15 spin-polarized fermions on Haldane's sphere at 2l = 27 with Gaussian repulsion

N = 15 spin-polarized fermions share the 28 orbitals of one Landau level on a sphere, a finite shell with l = 27/2. That is one flux quantum above the value 2l = (5/3) N + 1 of Jain's ν = 3/5 state. With n_m the number of pairs of angular momentum 2l − m (m odd), and Haldane's pseudopotentials V_m as coefficients,
H = 0.474 n₁ + 0.231 n₃ + 0.116 n₅ + 0.06 n₇ + 0.033 n₉ + 0.018 n₁₁ + 0.011 n₁₃ + 0.007 n₁₅ + 0.004 n₁₇ + 0.003 n₁₉ + 0.002 n₂₁ + 0.002 n₂₃ + 0.002 n₂₅ + 0.002 n₂₇.
These are the rounded values for exp(−r²/8) in the n = 0 Landau level, with r the chord in magnetic lengths ℓ and radius √(27/2). There is no neutralizing background. Bound the ground-state energy E.

Bounds are rounded outwards (lower ones down, upper ones up), and the certificate's constant down. Gaps come from the printed numbers, and the shares of the excess are rounded to sum to 100%.

The 14 numbers n_m ≥ 0 sum to 105. Spread evenly over the pair states they give 12.950, the mean energy of all 3.7×10⁷ states. The occupations 1100000111111110000000111110 of the L_z orbitals give E ≤ 11.488. An unrestricted determinant (0.8 s) gives E ≤ 11.358. Gaps to the best upper bound are given as shares of the 1.592 gained below that mean.

Minimizing ⟨H⟩ over mean n_m, under conditions that every state obeys, bounds E from below. The rank-k density multipole has the square G_k = 15 + 2 Σ R_k(m) n_m ≥ 0, where the 6j symbol in R_k(m) = 28(−1)^m{27/2 27/2 27−m; 27/2 27/2 k} makes it a polynomial in x = (27 − m)(28 − m)/391.5 − 1: R₁ = x, R₂ = (783 x² + 2 x − 261)/520. The 13 holes form h_m = n_m − (1/14) w_m ≥ 0 pairs in a channel of w_m states, so n₁ ≥ 53/14, n₃ ≥ 7/2, n₅ ≥ 45/14 and so on.
With G₁ alone, the minimum 4.247 has n₇ ≈ 28.99 and n₉ ≈ 76.01, where R₁ ≈ 0.073, −0.126 and G₁ = 0. Dually, with rounded multipliers, every V_m ≥ 0.0501 + 0.1355 R₁, and Σ R_k n_m ≥ −7.5, so E ≥ 105·0.0501 − 7.5·0.1355 ≥ 4.244.
With G₁ and G₂ alone, the minimum 7.880 has n₅ ≈ 54.38, n₇ ≈ 25.36 and n₂₇ ≈ 25.25, where R₂ ≈ −0.372, −0.494, 1.000 and G₁ = G₂ = 0. Dually, again with rounded multipliers, every V_m ≥ 0.0965 + 0.1978 R₁ + 0.1032 R₂, so E ≥ 105·0.0965 − 7.5·0.3010 ≥ 7.875.
With G₁, …, G₃ alone, the minimum 10.116 has n₃ ≈ 28.67, n₅ ≈ 27.48, n₁₅ ≈ 36.73 and n₁₇ ≈ 12.12, where R₃ ≈ −0.424, −0.384, 0.363, 0.154 and G₁ = G₂ = G₃ = 0.
With G₁, …, G₄ alone, the minimum 10.489 has n₃ ≈ 41.73, n₁₁ ≈ 43.46, n₁₃ ≈ 0.789, n₁₇ ≈ 10.43 and n₂₇ ≈ 8.59, where R₄ ≈ −0.359, 0.075, −0.223, −0.401, 1.000 and G₁ = G₂ = G₃ = G₄ = 0.
Each row gives the bound, and the multipole that its minimum violates most, both from unrounded n_m.
conditions | E ≥ | gap | worst multipole | time
G_k, k ≤ 1 | 4.247 | 447% | G₂ = −86 | <1 ms
G_k, k ≤ 2 | 7.880 | 218% | G₃ = −83 | <1 ms
G_k, k ≤ 3 | 10.116 | 78% | G₄ = −42 | 1 ms
G_k, k ≤ 4 | 10.489 | 55% | G₂₁ = −33 | 1 ms
G_k, k ≤ 5 | 10.563 | 50% | G₁₂ = −25 | 2 ms
G_k, k ≤ 6 | 10.563 | 50% | G₁₂ = −25 | 2 ms
G_k, k ≤ 8 | 10.563 | 50% | G₁₂ = −25 | 2 ms
G_k, k ≤ 10 | 10.563 | 50% | G₁₂ = −25 | 3 ms
G_k, k ≤ 12 | 10.585 | 49% | G₁₃ = −10 | 4 ms
G_k, k ≤ 16 | 10.593 | 48% | G₂₃ = −1.0 | 9 ms
G_k, k ≤ 20 | 10.593 | 48% | G₂₃ = −1.0 | 10 ms
G_k, k ≤ 27 | 10.593 | 48% | all ≥ 0 | 20 ms
all G_k, holes | 10.597 | 48% | all ≥ 0 | 20 ms
Onsager's choice, subtracting the potential's own multipole expansion, gives 10.527 (gap 52%).

A rounded certificate for the full linear program subtracts
0.1438 G₁ + 0.1083 G₂ + 0.0488 G₃ + 0.0136 G₄ + 0.0015 G₅ + 0.001 G₁₁ + 0.0013 G₁₂ + 0.0002 G₁₃ + 0.0005 G₂₃ + 0.0032 h₁ + 0.0015 h₇ + 0.0002 h₁₉ + 0.001 h₂₇
from H, leaving the constant −4.768179 and pair energies ≥ 0.146200. So E ≥ 105·0.146200 − 4.768179 ≥ 10.582. The best trial state's excess of 0.776 over that sits, by unrounded values, in G₂ (34%), G₃ (27%), G₁ (17%) and G₄ (11%), with the other 11% in smaller terms. The unrounded certificate, which isn't printed, proves the stronger 10.597.

For cubic O, O†O + OO† has no three-body part, so it constrains the n_m too. Its positivity for O = a†a†a† (T1: 36 blocks up to 5×5, 0.1 s) gives 10.740 (gap 39%). Adding O = a†a†a (T2: 40 blocks up to 14×14, 0.3 s) gives 10.848 (gap 32%). In all, 10.848 ≤ E ≤ 11.358, with the lower bound from the run with T2, whose own certificate isn't printed.

The mean n_m for m ≤ 19 at each optimum, and the structure factor from all the unrounded n_m (uncertified):
m | x | spread evenly | linear program | + T1, T2 | best trial
1 | 0.79 | 14.72 | 3.79 | 7.20 | 9.75
3 | 0.53 | 13.61 | 27.92 | 19.96 | 16.41
5 | 0.29 | 12.50 | 12.26 | 12.96 | 14.00
7 | 0.07 | 11.39 | 2.93 | 10.15 | 10.51
9 | −0.13 | 10.28 | 7.39 | 10.18 | 9.42
11 | −0.31 | 9.17 | 14.94 | 9.86 | 9.58
13 | −0.46 | 8.06 | 15.57 | 8.63 | 9.33
15 | −0.60 | 6.94 | 5.23 | 7.20 | 7.89
17 | −0.72 | 5.83 | 2.11 | 5.99 | 5.85
19 | −0.82 | 4.72 | 1.21 | 4.84 | 4.18
G_k/15 for k = 1, …, 12, linear program: 0, 0, 0, 0, 0, 2.70, 2.06, 0.34, 0.94, 0.24, 0, 0.
+ T1, T2: 0.00, 0.03, 0.11, 0.33, 0.84, 1.27, 1.22, 0.87, 0.60, 0.42, 0.31, 0.27.
Best trial: 0.06, 0.16, 0.29, 0.43, 0.69, 1.17, 0.71, 0.70, 0.59, 0.52, 0.46, 0.41.

Adding ⟨H⟩ ≤ 11.358 and extremizing each quantity proves that every ground state has 6.77 ≤ ⟨n₁⟩ ≤ 13.14, 6.78 ≤ ⟨n₃⟩ ≤ 22.29, 2.01 ≤ ⟨G₆⟩ ≤ 32.74 and G₁ ≤ 3.78. As L(L + 1) = 195.75 G₁, its angular momentum is L ≤ 53/2, out of a possible 195/2.